Particular solutions in a convex pentagon

The vertices are A(0, 0), B(5, 0), C(8, 6), D(3, 7) and E(2, 7), anticlockwise. Enclose the lowest eigenvalues of the continuum −∇² with hard walls.

Bounds are rounded outwards (lower ones down, upper ones up), and the relative error ε is rounded up.

In polar coordinates about a corner, with θ = 0 on the next side and continuous across the polygon, write [ν] = J_ν(0.744r) sin νθ. If ν is a multiple of 180°/angle, this vanishes on both adjacent sides. The sum u of the terms below solves −∇²u = 0.744²u exactly, and is fitted to be small on the walls. Every fit starts from an accurate finite-element estimate of the level.

corner | angle | terms | r, θ at (4, 3.5) | value there
A | 74.05° | 0.72[2.431] | 5.315, 41.2° | 0.313
B | 116.57° | 1.13[1.544] + 0.73[3.088] − 0.81[4.633] | 3.640, 42.5° | 0.671
C | 74.74° | 1.26[2.408] − 0.42[4.816] | 4.717, 43.3° | 0.584
D | 168.69° | −1.07[1.067] + 1.03[2.134] + 0.05[3.201] | 3.640, 105.9° | −0.786
E | 105.95° | 0.65[1.699] − 0.95[3.398] | 4.031, 45.7° | 0.223

side | u at its midpoint, corner by corner | proved bound on its size along the side
AB | 0.0575 + 0.3402 − 0.3963 = 0.0014 | 0.017
BC | 0.0712 − 0.3833 + 0.3068 = −0.0053 | 0.017
CD | −0.116 − 0.030 + 0.152 = 0.006 | 0.025
DE | 0.0054 − 0.0117 + 0.0157 = 0.0094 | 0.016
EA | 0.0069 − 0.0279 + 0.0238 = 0.0028 | 0.0092

On the disc of radius 2.45 about (4, 3.5), the angular mean of u is 1.005 J₀(0.744r), whose square integrates to 1.005²π×2.45²(J₀² + J₁²), with J₀ = 0.327 and J₁ = 0.582 at the rim. So ‖u‖ ≥ 2.91. Then ε = (wall maximum)√area/‖u‖ ≤ 0.025√37.5/2.91 ≤ 0.053, and Moler–Payne puts a level between 0.744²/(1 ± ε), in [0.525, 0.585]. It is λ₁, since finite elements prove λ₂ ≥ 1.15. Longer sums, with the wavenumber refitted, give:

terms | relative error ε | lower | upper | time
16 | 0.026 | 0.541 | 0.571 | 0.2 s
24 | 0.0049 | 0.5528 | 0.5584 | 0.3 s
32 | 0.00010 | 0.55554 | 0.55566 | 0.4 s
40 | 1.2×10⁻⁵ | 0.555590 | 0.555604 | 0.4 s
48 | 5.8×10⁻⁷ | 0.55559669 | 0.55559735 | 0.5 s

With one corner left out and all 32 terms placed at the others, ε is 0.0094 without B (ν = 1.544), 0.0060 without D (ν = 1.067), 0.0019 without E (ν = 1.699), 0.00060 without A (ν = 2.431) and 0.00045 without C (ν = 2.408).

Higher levels are enclosed in the same way, and numbered by finite-element bounds on their neighbours.

level | the one before ≤ | the next ≥ | ε, 48 terms | enclosure
2 | 0.556 | 1.58 | 1.5×10⁻⁶ | 1.1612195 to 1.1612231
3 | 1.17 | 2.00 | 2.1×10⁻⁶ | 1.5999746 to 1.5999814
4 | 1.60 | 2.35 | 1.6×10⁻⁶ | 2.0373380 to 2.0373446